Lattice gas on the trillium lattice, with V₁, V₂, V₃ and V₄

The infinite trillium lattice has sites (2,1,−1), (0,0,0), (−1,2,1), (1,−1,2), repeated with periods (4,0,0), (0,4,0) and (0,0,4), with metric R² = x² + y² + z². Each site has an occupation n = 0 or 1, and H = Σ V nᵢnⱼ, counting each pair once, with couplings labelled by symmetry class.

class | R² | example | pairs per site
1 | 6 | (2,1,−1) to (0,0,0) | 3
2 | 14 | (0,0,0) to (3,2,1) | 6
3 | 16 | (0,0,0) to (4,0,0) | 3
4 | 22 | (0,0,0) to (−3,3,2) | 3

Bound the least energy per site E₀ at each density θ from 0 to 1/4, for (V₁, V₂, V₃, V₄) = (5, 2, 1, 1).

With spatial averages θ = ⟨n⟩ and P = ⟨nᵢnⱼ⟩, the energy per site is E = 3V₁P₁ + 6V₂P₂ + 3V₃P₃ + 3V₄P₄. An inequality that holds in every state of a small cluster can be averaged over all the cluster's symmetry images. That makes it a linear constraint on these moments in any configuration, periodic or not. Below, a, b, c, … are the values on a cluster's sites, in order, and brackets give the classes of their pairs. Coexisting domains of two structures attain the chord between their points (θ, E). Kanamori's method proves a chord to be E₀ by writing E minus the chord as a sum of nonnegative terms.

For (5, 2, 1, 1), E = 15P₁ + 12P₂ + 3P₃ + 3P₄. A search of periodic cells suggests these structures, with moments (θ, P₁, P₂, P₃, P₄):
I: the empty lattice; (0, 0, 0, 0, 0); E = 0
II: particles only where x + y + z ≡ 0 mod 8 (8-site cell, space group R32); (1/8, 0, 0, 0, 0); E = 0
III: particles only where z ≡ 0 mod 5 (20-site cell, space group P4₃2₁2); (1/5, 0, 0, 2/15, 0); E = 2/5
IV: particles only where x ≡ 3 mod 4 (4-site cell, space group R32); (1/4, 0, 0, 1/4, 0); E = 3/4

Chord I–II is exact, as E = 15P₁ + 12P₂ + 3P₃ + 3P₄ ≥ 0.
On the 10-site cluster a (1,−1,−2), b (2,1,−1), c (0,0,0), d (4,0,0), e (0,4,0), f (−1,2,1), g (3,2,1), k (1,−1,2), l (1,3,2), m (2,1,3), add these lines, whose means follow the arrows:
  −(b + c + d + f + g + k + l + m) → −8θ
  ac + bc + bd + bg + cf + ck + dg + el + fl + gl + gm + km + lm → 13P₁
  ad + be + bf + bk + bl + cg + cl + cm + dk + dm + fk + fm + gk → 13P₂
  ak + bm + cd + fg + kl → 5P₃
  af + ag + dl + em → 4P₄
  df − ae → 0, in a further class 5, with R² = 30
Over 2¹⁰ states the least sum is −1, so L₁ = 1 − 8θ + 13P₁ + 13P₂ + 5P₃ + 4P₄ ≥ 0.
On the 13-site cluster a (1,−1,−2), b (−2,1,−1), c (2,1,−1), d (0,0,0), e (4,0,0), f (0,4,0), g (−1,−2,1), k (−1,2,1), l (3,2,1), m (1,−1,2), o (1,3,2), p (2,1,3), r (0,0,4), add:
  a + b + g − 2(d + e + f + r) − 3(c + k + l + m + o + p) → −23θ
  4(lo + lp + op) + 3(cl + el + fo + ko + mp + pr) + 2(cd + ce + dk + dm + fk + mr) → 42P₁
  3(ck + cm + co + km + kp + lm) + 2(cf + dl + do + dp + em + ep + fl + kr + or) → 36P₂
  3(cp + kl + mo) + de + df + dr → 12P₃
  3(eo + fp + lr) → 9P₄
  2(cr + ek + fm) − (af + ap + bl + br + eg + go) → 0, in class 5
  ef + er + fr − (ao + bp + gl) → 0, in a further class 6, with R² = 32
Over 2¹³ states the least sum is −3, so L₂ = 3 − 23θ + 42P₁ + 36P₂ + 12P₃ + 9P₄ ≥ 0.
Chord II–III is not proved: E − ((16/3)θ − 13/19) = (5/19)L₁ + (8/57)L₂ + (108/19)P₁ + (67/19)P₂ + (13/19)P₄ ≥ 0 falls 1/57 short, at moments (3/19, 0, 0, 1/19, 0) for which no structure was found.
On a (1,−1,−2), b (−2,1,−1), c (2,1,−1), d (0,0,0), e (−1,−2,1), f (−1,2,1), g (1,−1,2) [ac, ad, bd, bf, cd, de, df, dg, eg in class 1; ab, ae, be, cf, cg, fg in 2; ag, bc, ef in 3; af, bg, ce in 4], the integer N = a+b+c+d+e+f+g has ⟨N⟩ = 7θ and ⟨N²⟩ = 7θ + 18P₁ + 12P₂ + 6P₃ + 6P₄, so (N−1)(N−2) ≥ 0 gives L₃ = 1 − 7θ + 9P₁ + 6P₂ + 3P₃ + 3P₄ ≥ 0.
Chord III–IV is exact, as E − (7θ − 1) = L₃ + 6P₁ + 6P₂ ≥ 0.

A linear program at fixed θ also bounds E₀, starting from the range that the one-site moment leaves each term alone (Fréchet's inequalities). The table gives its bound at the θ of II, III and IV as larger clusters are admitted, and the worst gap there, relative to the 21/16 by which IV beats a random arrangement with the same θ, which has E = 33/16.

θ | 1/8 | 1/5 | 1/4 | gap
each term alone (Fréchet) | 0 | 0 | 0 | 57%
plus L on ≤ 7 sites | 0 | 2/5 | 3/4 | 0
plus L on ≤ 10 sites | 0 | 2/5 | 3/4 | 0
plus L on ≤ 13 sites | 0 | 2/5 | 3/4 | 0

The searches whose results were kept took 0.5 s, with candidate clusters and inequalities already listed.